A particle in a convex pentagon

The vertices are A(6, 0), B(8, 3), C(6, 5), D(2, 6) and E(0, 2). Bound the lowest eigenvalue λ of the continuum −∇² with hard walls.

Bounds are rounded outwards (lower ones down, upper ones up), and mean energies are rounded up. Gaps and errors come from the printed bounds.

Each side has a linear function d that vanishes on it, and a point's distance from it is d/|∇d|.

side | function | length | value at (4, 3) | length/distance
AB | d₁ = 2y + 18 − 3x | √13 | 12 | 13/12
BC | d₂ = 11 − x − y | 2√2 | 4 | 1
CD | d₃ = 26 − x − 4y | √17 | 10 | 17/10
DE | d₄ = 2x + 2 − y | 2√5 | 7 | 10/7
EA | d₅ = x + 3y − 6 | 2√10 | 7 | 20/7

The area is S = 29, the perimeter P = 21.354, and the last column adds up to Q = 8.0690. As d₂ + 2d₃ + 3d₅ = 45, the inradius is R ≤ 45/(√2 + 2√17 + 3√10) ≤ 2.351. With j = 2.4048255… the first zero of J₀, the classical inequalities for convex regions give:

name | inequality | bound
Hersch | λ ≥ (π/2R)² | 0.4464
Makai | λ ≥ (πP/4S)² | 0.3344
Faber–Krahn | λ ≥ πj²/S | 0.6264
Pólya–Szegő | λ ≤ j²Q/2S | 0.8046
Pólya | λ ≤ (πP/2S)² | 1.338

Next, |∇ψ|² = (1/10)(∂xψ + 3∂yψ)² + (1/10)(3∂xψ − ∂yψ)². The longest chords in these directions are (3/2)×(1, 3) (between C and (9/2, 1/2)) and (15/7)×(3, −1) (between B and (11/7, 36/7)). On a chord t×v, the squared derivative along v costs at least π²/t², so λ ≥ π²(2/45 + 49/2250) ≥ 0.6535.

Barta's bound is the infimum of −∇²φ/φ for a positive φ. With φ = d₁^0.7 d₂^0.4 d₃^0.6 d₄^0.9 d₅^0.8 that ratio is

2.73/d₁² + 0.48/d₂² + 4.08/d₃² + 0.45/d₄² + 1.6/d₅² − 0.56/(d₁d₂) + 4.2/(d₁d₃) + 10.08/(d₁d₄) − 3.36/(d₁d₅) − 2.4/(d₂d₃) + 0.72/(d₂d₄) + 2.56/(d₂d₅) − 2.16/(d₃d₄) + 12.48/(d₃d₅) + 1.44/(d₄d₅).

Exact Bernstein coefficients on 14 triangles show it to be at least 0.464. At (4, 3.3), where d = (12.6, 3.7, 8.8, 6.7, 7.9), it is 0.4651. This bound is below Faber–Krahn's.

Crouzeix–Raviart elements prove λ₂ ≥ 1.41, so Temple's bound is mean − variance/(1.41 − mean). The trial states are d₁d₂d₃d₄d₅ times a polynomial. The mean energy and variance below belong to the polynomial that is best for Temple, and Rayleigh's upper bound has its own.

degree | terms | mean | variance | Temple | Rayleigh | gap/Rayleigh | time
0 | 1 | 0.8217 | 0.2946 | 0.3209 | 0.8217 | 61% | 7 ms
1 | 3 | 0.7285 | 0.09214 | 0.5932 | 0.7220 | 18% | 7 ms
2 | 6 | 0.7490 | 0.0945 | 0.6060 | 0.7142 | 15% | 8 ms
4 | 15 | 0.91034 | 0.12054 | 0.6690 | 0.7087 | 5.6% | 10 ms
6 | 28 | 0.9330 | 0.1203 | 0.6807 | 0.7072 | 3.7% | 20 ms
8 | 45 | 0.93624 | 0.11832 | 0.6864 | 0.70663 | 2.9% | 40 ms

Lehmann–Goerisch with 631 quintic finite-element functions gives 0.7062211 ≤ λ ≤ 0.7062213. Measured from the latter, Temple's error at degree 8 is about 48 times Rayleigh's. At C, with 149.0°, ψ grows as r^1.21, but these polynomials as r².